Bottom of the lowest band, from local energies, in a hexagonal lattice with space group P6₃cm

A particle in the infinite continuum has H = −∇² + V, where

V = −0.5 C₁ + 0.3 C₂
C₁ = [cos x + cos y + cos(x − y)] sin 2z
C₂ = [sin(2x − y) − sin(x − 2y) − sin(x + y)] sin z

The coordinates are the phases bᵢ·r of the cell's reciprocal basis, so ∇² = ∂x² + ∂x∂y + ∂y² + 0.25∂z², with energies in units of ħ²b₁²/2m. Reciprocal vectors G = (h, j, l) have integer entries, and |G|² = h² + hj + j² + 0.25l². Bound the least energy E₀, which is measured from V's mean.

Bounds and percentage ranges are rounded outwards (lower limits down, upper ones up). Percentages come from the printed numbers.

Term by term V ≥ −(0.5×3 + 0.3×3) = −2.4, and subdividing the cell proves V ≥ v = −1.51. To improve on E₀ ≥ −1.51, write H = (∇ + ∇S)†·(∇ + ∇S) + ε, with S real and periodic. Here ε = V + ∇²S − |∇S|² is the local energy of exp(−S). The first term is nonnegative and annihilates exp(−S), so min ε ≤ E₀ ≤ max ε (Barta).

Build S from C₁ and C₂. Each symmetrized wave C below has −∇²C = tC, so its coefficient in ∇Cᵢ·∇Cⱼ is that in CᵢCⱼ times (tᵢ + tⱼ − t)/2.

wave | t | size at most
C₁ | 2 | 3
C₂ | 3.25 | 3
C₃ = cos x + cos y + cos(x − y) | 1 | 3
C₄ = cos 2z | 1 | 1
C₅ = cos(2x − y) + cos(x − 2y) + cos(x + y) | 3 | 3
C₆ = cos 2x + cos 2y + cos(2x − 2y) | 4 | 3
C₇ = [cos(2x − y) + cos(x − 2y) + cos(x + y)] cos 2z | 4 | 3
C₈ = cos 4z | 4 | 1
C₉ = [cos x + cos y + cos(x − y)] cos 4z | 5 | 3
C₁₀ = [cos(2x − y) + cos(x − 2y) + cos(x + y)] cos 4z | 7 | 3
C₁₁ = [sin(3x − 2y) + sin(3x − y) − sin(2x − 3y) − sin(2x + y) − sin(x − 3y) − sin(x + 2y)] cos z | 7.25 | 6
C₁₂ = [cos 2x + cos 2y + cos(2x − 2y)] cos 4z | 8 | 3
C₁₃ = cos 3x + cos 3y + cos(3x − 3y) | 9 | 3
C₁₄ = [sin(3x − 2y) + sin(3x − y) − sin(2x − 3y) − sin(2x + y) − sin(x − 3y) − sin(x + 2y)] cos 3z | 9.25 | 6
C₁₅ = [cos 3x + cos 3y + cos(3x − 3y)] cos 2z | 10 | 3
C₁₆ = cos(4x − 2y) + cos(2x − 4y) + cos(2x + 2y) | 12 | 3
C₁₇ = [cos(4x − 2y) + cos(2x − 4y) + cos(2x + 2y)] cos 2z | 13 | 3

C₁² = 3/4 + (1/2) C₃ + (1/2) C₅ + (1/4) C₆ − (3/4) C₈ − (1/2) C₉ − (1/2) C₁₀ − (1/4) C₁₂, so |∇C₁|² = 3/2 + (3/4) C₃ + (1/4) C₅ + (1/4) C₉ + (3/4) C₁₀ + (1/2) C₁₂
C₁C₂ = (1/4) C₁₁ − (1/4) C₁₄, so ∇C₁·∇C₂ = −(1/4) C₁₁ + (1/2) C₁₄
C₂² = 3/4 − (3/4) C₄ − (1/2) C₅ + (1/2) C₇ + (1/2) C₁₃ − (1/2) C₁₅ − (1/4) C₁₆ + (1/4) C₁₇, so |∇C₂|² = 39/16 − (33/16) C₄ − (7/8) C₅ + (5/8) C₇ − (5/8) C₁₃ + (7/8) C₁₅ + (11/16) C₁₆ − (13/16) C₁₇

For S = s₁C₁ + s₂C₂, ε has mean −1.5 s₁² − 2.4375 s₂², and its terms include C₁ times −0.5 − 2 s₁ and C₂ times 0.3 − 3.25 s₂.

The coefficients −0.25 and 6/65 would make ∇²S cancel V. Tuned for a term-by-term estimate, S = −0.25 C₁ + 0.092 C₂ gives
ε = −0.114381 + 0.001 C₂ − 0.046875 C₃ + 0.017457 C₄ − 0.008219 C₅ − 0.00529 C₇ − 0.015625 C₉ − 0.046875 C₁₀ − 0.0115 C₁₁ − 0.03125 C₁₂ + 0.00529 C₁₃ + 0.023 C₁₄ − 0.007406 C₁₅ − 0.005819 C₁₆ + 0.006877 C₁₇.
The waves add up to at most 0.7661 in size, so E₀ ≥ −0.881.

Tuned for the true minimum, S = −0.2 C₁ + 0.071 C₂ gives
ε = −0.0722874375 − 0.1 C₁ + 0.06925 C₂ − 0.03 C₃ + 0.0103970625 C₄ − 0.005589125 C₅ − 0.003150625 C₇ − 0.01 C₉ − 0.03 C₁₀ − 0.0071 C₁₁ − 0.02 C₁₂ + 0.003150625 C₁₃ + 0.0142 C₁₄ − 0.004410875 C₁₅ − 0.0034656875 C₁₆ + 0.0040958125 C₁₇.
At (0, 0, 0), ε ≈ −0.360, and subdivision proves −0.423 ≤ ε ≤ 0.31 everywhere.

Since min ε is concave in S, it can be maximized numerically, and then proved by subdivision. The listed waves join S in order of their terms' sizes in the last ε above. The shortfall is measured from the upper end of −0.1197 ≤ E₀ ≤ −0.1196, which Ritz's method and a Schur complement give in 581 fully symmetric functions (the ground state is positive, so it has that symmetry).

waves in S | rounded coefficients of C₁, C₂ | E₀ ≥ | relative shortfall | time
C₁ and C₂ | −0.20, 0.072 | −0.423 | 254% | 84 ms
+ C₃, C₁₀ | −0.23, 0.076 | −0.248 | 107% | 0.3 s
+ C₁₁, C₁₂, C₁₄ | −0.23, 0.079 | −0.202 | 69% | 0.7 s
+ C₄, C₅, C₉, C₁₅, C₁₇ | −0.24, 0.085 | −0.181 | 51% | 0.6 s
+ C₆, C₇, C₈, C₁₃, C₁₆ | −0.24, 0.088 | −0.166 | 39% | 0.7 s
+ 17 more from the previous row's ε | −0.25, 0.090 | −0.153 | 28% | 1.4 s

Add one wave to C₁ and C₂ and optimize again, for six of the 15 others. C₃ with a rounded coefficient of −0.052 gives E₀ ≥ −0.278 (removing 48% of the shortfall), C₉ with −0.0077 gives −0.326 (32%), C₁₀ with −0.0089 gives −0.299 (41%) and C₁₂ with −0.0079 gives −0.298 (41%). C₁₁ and C₁₄ each remove little or nothing.

Second-order perturbation theory gives −0.5²×(3/4)/2 − 0.3²×(3/4)/3.25 ≈ −0.11452, which is provably too high, by 4.2% to 4.4% of |E₀|.